Two electrons on a ring with a barrier

Two electrons (ħ = m = 1) move in the continuum on a ring of circumference 4, with −2 ≤ x ≤ 2, in the potential v(x) = 0.2χ[−0.25, 0.25], where χ is 1 on its interval and 0 elsewhere. They have the softened Coulomb repulsion w(r) = 0.5/√(r² + 0.25) along the chord r = (4/π)|sin(πΔx/4)|. E is the lowest singlet without flux. What does a flux Φ of half a quantum do?

Bounds, including those on w and one-electron levels, are rounded outwards (lower ones down, upper ones up). Gaps come from the printed numbers.

The lowest one-electron levels are:
Φ | orbital | free wavenumber | energy to first order in v | certified at least
0 | 1 | 0 | 0 + 0.025 | 0.023
0 | 2, 3 | ±(1/2)π | 1.234 + 0.025 ± 0.023 | 1.236, 1.281
½ | 1, 2 | ±(1/4)π | 0.308 + 0.025 ± 0.024 | 0.309, 0.356
Dropping w gives E ≥ 2 × 0.023 = 0.046, and w ≥ w(4/π) ≥ 0.365 raises that to 0.411.

A preliminary trial state gives E ≤ 0.61. Bazley's inequality w ≥ P[P(w + c)⁻¹P]⁻¹P − c holds for any projection P and shift c > 0. If P keeps the orbital products with energy under the cutoff 0.61 + c, all others stay at or above 0.61, and a finite matrix gives the bound. For the orbitals (1,1) alone, ⟨w⟩ ≈ 0.569 would become 1/0.9673 − 0.5 ≈ 0.534 at c = 0.5. The cutoff 1.11 keeps one singlet and gives 0.581. The final trial state's main configurations in the first eight orbitals have these uncertified weights.
orbitals | energy | in that matrix's lowest state | in the final trial state
(1,1) | 2 × 0.023 = 0.046 | 1.0000 | 0.9942
(2,2) | 2 × 1.236 = 2.472 | left out | 0.0030
(3,3) | 2 × 1.281 = 2.562 | left out | 0.0027
all others | – | under 0.0005 | 0.0001

Rayleigh–Ritz gives upper bounds, and gaps are relative to w's effect, 0.555.
c | cutoff | states | lower | upper | gap | time
0.5 | 1.11 | 1 | 0.581 | 0.617 | 6.5% | 40 ms
3 | 3.61 | 6 | 0.6006 | 0.6017 | 0.20% | 40 ms
10 | 10.61 | 15 | 0.601286 | 0.601340 | 0.0097% | 40 ms
30 | 30.61 | 38 | 0.6013149 | 0.6013188 | 0.00070% | 40 ms
At the fixed cutoff 10.61, c = 0.5 gives 0.600869, c = 5 gives 0.601241, c = 10 gives 0.601286 and c = 11 gives only the omitted states' 10.61 − 11 = −0.39. Altogether 0.6013149 ≤ E ≤ 0.6013188.

The same method encloses the other states.
state | bound without w | main orbitals and weight | lower | upper | minus E
lowest triplet at Φ = 0 | 1.259 | (1,2), over 99% | 1.6900119 | 1.6900132 | [1.0886931, 1.0886983]
lowest singlet at Φ = ½ | 0.618 | (1,1), 75% | 1.2019022 | 1.2019057 | [0.6005834, 0.6005908]
lowest triplet at Φ = ½ | 0.665 | (1,2), over 99% | 1.0963516 | 1.0963531 | [0.4950328, 0.4950382]
The flux raises the ground state by between 0.4950328 and 0.4950382. The ground state is a singlet at Φ = 0 and a triplet at Φ = ½.

Other repulsions give:
w | ground state at Φ = 0 | at Φ = ½ | shift
0.05/√(r² + 0.25) | singlet [0.10426, 0.10427] | singlet [0.68113, 0.68114] | [0.57686, 0.57688]
0.125/√(r² + 0.25) | singlet [0.18877, 0.18878] | singlet [0.77328, 0.77329] | [0.58450, 0.58452]
0.25/√(r² + 0.25) | singlet [0.32810, 0.32812] | triplet [0.88136, 0.88137] | [0.55324, 0.55327]
0.75/√(r² + 0.25) | singlet [0.86762, 0.86764] | triplet [1.31058, 1.31059] | [0.44294, 0.44297]